Ground state of a quantum graph with four independent loops and five Dirichlet ends

The wires are AB, AC, AD, BE, BH, CF, CK, EG, EJ, FI, GH, HL, IJ, IK, IL, FO, GO, JO, KO, LO of length 1. On each, the Hamiltonian is −d²/dx². At an end marked O, ψ = 0. At the vertices A to L, ψ is continuous and its outgoing slopes add up to zero. Bound the lowest level λ₁.

Bounds are rounded outwards (lower ones down, upper ones up), and the tabulated energies are rounded up. Gaps come from the printed bounds.

The total length is 20, and cutting AD would isolate a part from O, so rearrangement onto an interval with one free end gives λ₁ ≥ π²/1600 ≥ 0.00616.

The torsion function w solves −w″ = 1. Its vertex values, named after the vertices, obey Σ(own − neighbour's)/ℓ = Σℓ/2, summed over a vertex's wires, of lengths ℓ:

6A − 2B − 2C − 2D = 3
−2A + 6B − 2E − 2H = 3
−2A + 6C − 2F − 2K = 3
−2A + 2D = 1
−2B + 6E − 2G − 2J = 3
−2C + 6F − 2I = 3
−2E + 6G − 2H = 3
−2B − 2G + 6H − 2L = 3
−F + 4I − J − K − L = 2
−2E − 2I + 6J = 3
−2C − 2I + 6K = 3
−2H − 2I + 6L = 3

So (A, B, C, D, E, F, G, H, I, J, K, L) = (1830, 1675, 1413, 1973, 1383, 990, 1065, 1383, 1128, 980, 990, 980)/286.

wire | ℓ | w, with x from the first end | maximum | ∫w | ∫w²
AB | 1 | 915/143 − 6x/143 − x²/2 | 6.399 at A | 6.211 | 38.60
AC | 1 | 915/143 − 137x/143 − x²/2 | 6.399 at A | 5.753 | 33.27
AD | 1 | 915/143 + x − x²/2 | 6.899 at D | 6.732 | 45.34
BE | 1 | 1675/286 − 149x/286 − x²/2 | 5.857 at B | 5.429 | 29.57
BH | 1 | 1675/286 − 149x/286 − x²/2 | 5.857 at B | 5.429 | 29.57
CF | 1 | 1413/286 − 140x/143 − x²/2 | 4.941 at C | 4.284 | 18.54
CK | 1 | 1413/286 − 140x/143 − x²/2 | 4.941 at C | 4.284 | 18.54
EG | 1 | 1383/286 − 175x/286 − x²/2 | 4.836 at E | 4.363 | 19.14
EJ | 1 | 1383/286 − 10x/11 − x²/2 | 4.836 at E | 4.214 | 17.93
FI | 1 | 45/13 + 281x/286 − x²/2 | 3.944 at x = 281/286 | 3.786 | 14.36
GH | 1 | 1065/286 + 461x/286 − x²/2 | 4.836 at H | 4.363 | 19.14
HL | 1 | 1383/286 − 10x/11 − x²/2 | 4.836 at H | 4.214 | 17.93
IJ | 1 | 564/143 − 5x/286 − x²/2 | 3.944 at I | 3.769 | 14.23
IK | 1 | 564/143 + 5x/286 − x²/2 | 3.944 at x = 5/286 | 3.786 | 14.36
IL | 1 | 564/143 − 5x/286 − x²/2 | 3.944 at I | 3.769 | 14.23
FO | 1 | 45/13 − 77x/26 − x²/2 | 45/13 at F | 1.814 | 4.29
GO | 1 | 1065/286 − 461x/143 − x²/2 | 3.724 at G | 1.945 | 4.94
JO | 1 | 490/143 − 837x/286 − x²/2 | 3.427 at J | 1.797 | 4.21
KO | 1 | 45/13 − 77x/26 − x²/2 | 45/13 at K | 1.814 | 4.29
LO | 1 | 490/143 − 837x/286 − x²/2 | 3.427 at L | 1.797 | 4.21

For a positive function, the least value of −w″/w is a lower bound (Barta), so λ₁ ≥ 1/max w ≥ 0.1449. As a trial state, w gives λ₁ ≤ ∫w/∫w² ≈ 79.55/366.7, at most 0.2170.

Grounding one more vertex (ψ = 0 there) gives a lowest level of at most λ₂. The new torsion function peaks at 2.923 for A, 2.934 for B, 3.889 for C, 4.046 for D, 4.737 for E, 235/44 for F, 5.532 for G, 4.737 for H, 157/30 for I, 5.745 for J, 235/44 for K and 5.745 for L. With A grounded it has B = 475/194, C = 357/194, D = 1/2, E = 567/194, F = 195/97, G = 475/194, H = 567/194, I = 261/97, J = 230/97, K = 195/97, L = 230/97 and peaks on BE, on BH, on EG and on GH, so Barta gives λ₂ ≥ 0.342.

With more digits, the energy of w is 79.5548/366.672 ≈ 0.21696, and its variance is 20/366.672 − 0.21696² ≈ 0.00747. Temple's bound is 0.21696 − 0.00747/(0.342 − 0.21696), so λ₁ ≥ 0.1572, above Barta's 0.1449. Each further step solves −v″ = w and replaces w by v. The table gives its energy and variance, and Temple's bound both with λ₂ ≥ 0.342 and with λ₂ ≥ 0.707, which an exact count of levels proves.

step | upper | variance | lower, with 0.342 | with 0.707 | smaller gap/upper | time so far
1 | 0.2170 | 0.00747 | 0.1572 | 0.2017 | 7.1% | 1 ms
2 | 0.21243 | 0.000183 | 0.21101 | 0.21205 | 0.18% | 3 ms
3 | 0.212144 | 1.25×10⁻⁵ | 0.212047 | 0.212118 | 0.012% | 5 ms
4 | 0.21212409 | 8.9×10⁻⁷ | 0.2121172 | 0.2121222 | 0.00089% | 8 ms